Lower bounds from smaller clusters, for charges (+2, −1, −2, +2) of masses (10, 10, 1.5, 1)

Four point charges move in continuous three-dimensional space, with H = Σ pᵢ²/2mᵢ + Σᵢ<ⱼ qᵢqⱼ/rᵢⱼ and ħ = 1. Particles 1 to 4 have charges +2, −1, −2, +2 and masses 10, 10, 1.5, 1. E is the bottom of the spectrum, at zero total momentum. Labels such as 12 name groups of particles. Bound E by splitting H.

Bounds are rounded outwards (lower ones down, upper ones up). Gaps, and percentages of them, come from the printed numbers.

If H is split into pieces, E is at least the sum of their ground energies. An attraction −g/r with kinetic energy νk²/2, where the momentum k is conjugate to the separation, has the ground energy −g²/(2ν). An isolated pair has ν = 1/mᵢ + 1/mⱼ:
attracting pairs | g | ν | energy alone
12 | 2 | 0.2 | −10
13 | 4 | 23/30 | −10.43
24 | 2 | 1.1 | −20/11
34 | 4 | 5/3 | −4.8

Drop the repulsions (14, 23) and divide each particle's kinetic energy equally among its attractions. Rounded down, the pairs get ν₁₂ = 0.1; ν₁₃ = 0.3833; ν₂₄ = 0.55; ν₃₄ = 5/6, so E ≥ −½[4/0.1 + 16/0.3833 + 4/0.55 + 16/(5/6)] ≥ −54.108. Better, particle 1 gives all to 12; 2 gives all to 12; 3 gives all to 13; 4 gives 0.33 to 24 and 0.67 to 34. Then ν₁₂ = 0.2; ν₁₃ = 2/3; ν₂₄ = 0.33; ν₃₄ = 0.67, and E ≥ −½[4/0.2 + 16/(2/3) + 4/0.33 + 16/0.67] ≥ −40.001.

At zero total momentum p₁ can be eliminated, and any combination Σcₙpₙ with cⱼ − cᵢ = 1 (and c₁ = 0) is conjugate to the separation of i and j. A semidefinite program picks
k₁₂ = p₂ + 0.28p₃ + 0.49p₄, ν₁₂ = 0.1903
k₁₃ = 0.09p₂ + p₃ + 0.34p₄, ν₁₃ = 0.667
k₂₄ = −0.08p₂ + 0.12p₃ + 0.92p₄, ν₂₄ = 0.488
k₃₄ = 0.03p₂ − 0.27p₃ + 0.73p₄, ν₃₄ = 1.045
To three decimals, Σνk² is 0.2p₂² + 0.765p₃² + 1.093p₄² + 0.2p₂·p₃ + 0.201p₂·p₄ + 0.202p₃·p₄, and twice the kinetic energy is 0.2p₂² + 0.767p₃² + 1.1p₄² + 0.2p₂·p₃ + 0.2p₂·p₄ + 0.2p₃·p₄. Unrounded, the latter minus the former is positive semidefinite. So E ≥ −½[4/0.1903 + 16/0.667 + 4/0.488 + 16/1.045] ≥ −34.258.

A triple can also keep part of a repulsion. Each takes a positive part of the kinetic form, which fixes its three ν (rounded here, with their shares of the isolated values; the rest of each is spent in triples that lack that pair). Its energy is at least inf (hφ)/φ for its Hamiltonian h and any φ > 0 (Barta). Here log φ is a polynomial of 255 terms in compactified distances, and Bernstein expansions verify the infimum. With optimized shares:
123: potential −1.34/r₁₂ − 2.12/r₁₃ + 1.9/r₂₃, with ν₁₂ = 0.1310 (66%), ν₁₃ = 0.3164 (41%), ν₂₃ = 0.2047 (27%). Its pair 13 alone would have −7.102, and the triple is above −7.1637.
124: potential −0.66/r₁₂ − 1.78/r₂₄ + 1.4/r₁₄, with ν₁₂ = 0.06846 (34%), ν₂₄ = 0.45640 (41%), ν₁₄ = 0.27025 (25%). Its pair 24 alone would have −3.471, and the triple is above −3.5037.
134: potential −1.88/r₁₃ − 3.76/r₃₄ + 2.6/r₁₄, with ν₁₃ = 0.4380 (57%), ν₃₄ = 1.3273 (80%), ν₁₄ = 0.4455 (41%). Its pair 34 alone would have −5.326, and the triple is above −5.3578.
234: potential −0.22/r₂₄ − 0.24/r₃₄ + 0.1/r₂₃, with ν₂₄ = 0.1436 (13%), ν₃₄ = 0.1410 (8.5%), ν₂₃ = 0.0002 (0.026%). Its pair 34 alone would have −0.2043, and the triple is above −0.3740.
So E ≥ −7.1637 − 3.5037 − 5.3578 − 0.3740 ≥ −16.400.

From above, 200 correlated Gaussians give E ≤ −15.392, in ball arithmetic. Relative to that energy:
pieces | E ≥ | gap | seconds
pairs, equal shares | −54.108 | 252% | –
pairs, tuned shares | −40.001 | 160% | –
pairs, mixed momenta | −34.258 | 123% | 0.04
triples | −16.400 | 6.5% | 90
Thus −16.400 ≤ E ≤ −15.392, from the row for triples. Triples close 95% of the gap that pairs leave.

The rest is uncertified. The triples' own trial energies add up to −16.268, so up to about 13% of their gap comes from bounding them, and the rest from the splitting. With the repulsions dropped, the best triples would give about −33.5. In the Gaussian state the repulsion is 5.40 (14) and 5.04 (23), or 55% of the pairs' gap of 18.866. Each triple's mean in that state exceeds its bound. The last column is the loss, relative to |E|, of the best splitting without that triple and its copies.
triple | mean | excess, over all copies | loss without it
123 | −6.8877 | 0.2760 | 33%
124 | −3.2209 | 0.2828 | 9.4%
134 | −5.0518 | 0.3060 | 32%
234 | −0.2320 | 0.1420 | under 0.5%

The relaxations' optimal ⟨1/r⟩, beside the Gaussian state's:
pairs | coupling | pairs' optimum | triples' optimum | Gaussians
12 | −2 | 10.5 | 8.0 | 9.39
13 | −4 | 6.00 | 3.1 | 3.02
14 | +4 | dropped | 1.1 | 1.35
23 | +2 | dropped | 1.6 | 2.52
24 | −2 | 4.10 | 1.8 | 1.38
34 | −4 | 3.83 | 2.1 | 1.90